Bounds on the spin states of a linear bridge between two t₂g¹ ions

The cluster has eight orbitals and six electrons, with model parameters in eV:
- ions A and B: orbitals xz, yz and xy at ε = 2.5, with xz and yz raised by 0.5; U = 3, J = 0.5
- ligand L: orbitals x and y at ε = 0; no interaction
Each atom has Σ εᵢnᵢ + U Σ nᵢ↑nᵢ↓, plus Kanamori's (U − 5J/2)nᵢnⱼ − 2J Sᵢ·Sⱼ + J(c†ᵢ↑c†ᵢ↓cⱼ↓cⱼ↑ + h.c.) for each pair of its orbitals. The hopping −t Σσ (c†ᵢσ cⱼσ + h.c.) has t = 0.9 for A(xz)–L(x), A(yz)–L(y), B(xz)–L(x) and B(yz)–L(y).

E(S) is this finite model's lowest energy with total spin S, measured from 5 eV, the rounded minimum without hopping. Which spin is lowest, and how much of the Hilbert space does a proof need?

Bounds are rounded outwards (lower ones down, upper ones up, after a tiny safety margin that can shift even round values). Differences and percentages come from the printed numbers.

Write n(s) for an atom with n electrons and spin s. The atomic multiplets used below are
- A and B: 1(1/2) at 2.5; 2(1) at 7; 2(0) at 8; 3(3/2) at 13; 3(1/2) at 14.5 and 15.5
- L: 0 for any filling

Sort the states of spin S into classes by the multiplet on each atom, merging classes that differ by a symmetry of the bond pattern. If a state's parts have lengths xₖ, then ⟨H⟩ ≥ Σ fₖxₖ² − 2Σ τₖₗxₖxₗ, where fₖ is class k's atomic energy and τₖₗ, for l < k, is the norm of the hopping between two classes. So this comparison matrix's lowest eigenvalue bounds E(S) from below. H also conserves the parity of the electron count in each of {A(xz), L(x), B(xz)}, {A(yz), L(y), B(yz)}, A(xy) and B(xy), so each parity sector can have its own matrix, and E(S) is at least the least of their bounds. Numerically a lowest state lies in (even, even, odd, odd) for S = 0 and 1. There the matrix has 25 classes for S = 0 and 30 classes for S = 1, of which the table lists the main ones.

class | A L B | f | τ to earlier rows, S = 0 | τ to earlier rows, S = 1 | x² at the bound, S = 0 | true weight
1 | 1(1/2) 4(0) 1(1/2) | 0 | – | – | 0.783 | 0.787
2 | 2(1) 3(1/2) 1(1/2) | 4.5 | 2.20 to 1 | 2.20 to 1 | 0.161 | 0.160
3 | 2(0) 3(1/2) 1(1/2) | 5.5 | 1.27 to 1 | 1.27 to 1 | 0.038 | 0.036
4 | 2(1) 2(0) 2(1) | 9 | 1.56 to 2 | 1.56 to 2 | 0.004 | 0.004
5 | 2(1) 2(1) 2(1) | 9 | 1.27 to 2 | 1.42 to 2 | 0.003 | 0.003
6 | 2(1) 2(0) 2(0) | 10 | no such state | 1.10 to 2, 1.10 to 3 | – | –
7 | 2(1) 2(1) 2(0) | 10 | 0.636 to 2, 1.10 to 3 | 0.636 to 2, 0.900 to 3 | 0.002 | 0.002
8 | 3(3/2) 2(0) 1(1/2) | 10.5 | no such state | 0.900 to 2 | – | –
9 | 3(3/2) 2(1) 1(1/2) | 10.5 | 1.47 to 2 | 1.47 to 2 | 0.003 | 0.003
10 | 2(0) 2(0) 2(0) | 11 | 1.56 to 3 | no such state | 0.0007 | 0.0006
11 | 3(1/2) 2(0) 1(1/2) | 12 | 1.10 to 2, 0.900 to 3 | 1.10 to 2, 0.900 to 3 | 0.003 | 0.002
12 | 3(1/2) 2(1) 1(1/2) | 12 | 0.450 to 2, 1.35 to 3 | 0.900 to 2, 1.35 to 3 | 0.001 | 0.0008
13 | 3(1/2) 2(0) 1(1/2) | 13 | 0.779 to 2, 0.450 to 3 | 0.779 to 2, 0.450 to 3 | 0.0009 | 0.0008
14 | 3(1/2) 1(1/2) 2(1) | 16.5 | 1.27 to 4, 1.37 to 5, 1.01 to 7, 1.10 to 11, 0.636 to 12 | 1.27 to 4, 1.54 to 5, 1.41 to 6, 1.01 to 7, 1.10 to 11, 1.27 to 12 | 0.0003 | 0.0001
the rest | … | … | … | … | 0.0005 | 0.0004

With their entries unrounded, the whole matrices' lowest eigenvalues are at least −1.28132 and −1.35966. Next, keep all states below a cut in f. Alone they give an upper bound. Keeping their coupling to the rest, whose own block is replaced by floors from its comparison matrix, gives a lower bound. For S = 0 the cuts keep 5, 11, 77, 185 and 551 of 1176 states. The last row is a verified diagonalization, and the others took 21 s in all.

method | E(0) | E(1)
classes by charge alone | ≥ −1.57313 | ≥ −1.61703
classes by multiplet | ≥ −1.29612 | ≥ −1.39002
classes by multiplet and parity | ≥ −1.28132 | ≥ −1.35966
cut at 1 eV | [−1.282, 0.001] | [−1.360, 0.001]
cut at 3 eV | [−1.282, 0.001] | [−1.360, 0.001]
cut at 6 eV | [−1.282, −1.111] | [−1.360, −1.111]
cut at 10 eV | [−1.282, −1.165] | [−1.291, −1.158]
cut at 16 eV | [−1.26855, −1.26268] | [−1.26824, −1.26135]
all states | [−1.267912, −1.267911] | [−1.267409, −1.267408]

For S = 0 the multiplet bound in the sector shown misses the last row's upper end by 0.013409 eV, or 1.1% of |E(0)|, which measures the gain from hopping. Making the true state's couplings between classes all negative changes nothing, so the slack comes from its parts not attaining the norms and floors. The ground state is a singlet, as the same diagonalization puts the spins not shown at or above 3.600 eV, and the triplet is 0.502 to 0.504 meV higher. Only the last row puts every other spin shown above its energy. Comparing the bounds by multiplet and parity with each other would wrongly favour S = 1.

With every hopping scaled, the bound by multiplet and parity and a Lanczos vector give these brackets.

factor | E(0) | E(1) | width/|E(0)|
0.25 | [−0.08548, −0.08541] | [−0.08587, −0.08541] | 0.082%
0.5 | [−0.33693, −0.33601] | [−0.3430, −0.3359] | 0.27%
1.5 | [−2.699, −2.640] | [−2.995, −2.638] | 2.2%
2 | [−4.465, −4.314] | [−5.537, −4.311] | 3.5%